Hydrogen in a lens-shaped cavity

Hard paraboloids keep an electron to r + z < 2 and r − z < 4, with H = −½∇² − 1/r, in atomic units. Enclose E, the lowest level with L_z = 0, in the 3D continuum.

Bounds are rounded outwards (lower ones down, upper ones up), as are the least and greatest ratios before they are added. Gaps come from the printed numbers.

The cavity runs from z = −2 to 1, so the free atom gives E ≥ −0.5. The ball of radius 1 about the nucleus fits inside, so a local-energy bound in it gives E ≤ 2.374. The ball of radius 3 contains the cavity, so a local-energy bound in it gives E ≥ −0.4240.

With ξ = r + z, η = r − z and ψ = f(ξ)g(η), r(H − ε)ψ/ψ = α(ξ) + β(η) − 1, where
  αf = −ξf″ − f′ − ½εξf,
  βg = −ηg″ − g′ − ½εηg.
For positive f and g that vanish at the wall, min α + min β ≥ 1 proves E ≥ ε, and max α + max β ≤ 1 proves E ≤ ε, since (H − ε)ψ/ψ then has one sign (Barta). Put ξ = 2t in f and η = 4t in g, with derivatives in t from now on. When a quotient's numerator and denominator are expanded in t^j(1 − t)^(n − j), it is a weighted mean of the ratios of their coefficients.

At ε = 0.12:
  αf = −½t f″ − 0.5f′ − 0.12t f, and a finite α needs f″(1) = −f′(1),
  f = (1 − t)(28 − 11t + t²) = 28 − 39t + 12t² − t³,
  α = (19.5 − 7.86t + 1.32t² − 0.12t³)/(28 − 11t + t²),
  with ratios 19.5/28 ≈ 0.69643, 50.64/73 ≈ 0.69370, 44.1/63 ≈ 0.70000, 12.84/18 ≈ 0.71333.
  βg = −0.25t g″ − 0.25g′ − 0.24t g, and a finite β needs g″(1) = −g′(1),
  g = (1 − t)(275 − 63t − 27t² + 7t³) = 275 − 338t + 36t² + 34t³ − 7t⁴,
  β = (84.5 − 17.5t − 12.88t² + 6.48t³ − 1.68t⁴)/(275 − 63t − 27t² + 7t³),
  with ratios 84.5/275 ≈ 0.30727, 320.5/1037 ≈ 0.30906, 441.62/1434 ≈ 0.30796, 266.22/864 ≈ 0.30813, 58.92/192 ≈ 0.30688.
Since 0.6936 + 0.3068 > 1, E ≥ 0.12.

At ε = 0.14:
  αf = −½t f″ − 0.5f′ − 0.14t f,
  f = (1 − t)(28 − 11t + t²) = 28 − 39t + 12t² − t³,
  α = (19.5 − 8.42t + 1.54t² − 0.14t³)/(28 − 11t + t²),
  with ratios 19.5/28 ≈ 0.69643, 50.08/73 ≈ 0.68603, 43.2/63 ≈ 0.68571, 12.48/18 ≈ 0.69333.
  βg = −0.25t g″ − 0.25g′ − 0.28t g,
  g = (1 − t)(28 − 5t − 4t² + t³) = 28 − 33t + t² + 5t³ − t⁴,
  β = (8.25 − 0.59t − 2.6t² + 1.12t³ − 0.28t⁴)/(28 − 5t − 4t² + t³),
  with ratios 8.25/28 ≈ 0.29464, 32.41/107 ≈ 0.30290, 45.13/149 ≈ 0.30289, 27.15/90 ≈ 0.30167, 5.9/20 ≈ 0.29500.
Since 0.6965 + 0.3029 < 1, E ≤ 0.14.

Polynomials fitted to flatten α and β do better, and are checked exactly. Numerical solutions guide the fits and each ε. The ranges are taken at ε ≈ E, and gaps are relative to the rise 0.627 above the free level.
degree | range of α | range of β | lower | upper | relative gap | seconds
2 | 0.21 | 0.087 | −0.01 | 0.44 | 0.72 | 0.09
3 | 0.0054 | 0.028 | 0.102 | 0.169 | 0.11 | 0.2
4 | 5.7e-4 | 5.0e-4 | 0.1258 | 0.1275 | 0.0027 | 0.1
6 | 3.3e-7 | 4.7e-7 | 0.1266912 | 0.1266925 | 2.1e-6 | 0.1
8 | 9.3e-11 | 7.5e-10 | 0.1266918499 | 0.1266918513 | 2.2e-9 | 0.2
α and β approach the separation constants 0.6951 and 0.3049 (uncertified).

Varying the limit on r + z:
limit on r + z | lower | upper
1.4 | 0.61183 | 0.61184
1.8 | 0.25137 | 0.25138
2 | 0.12669 | 0.12670
2.8 | −0.16885 | −0.16884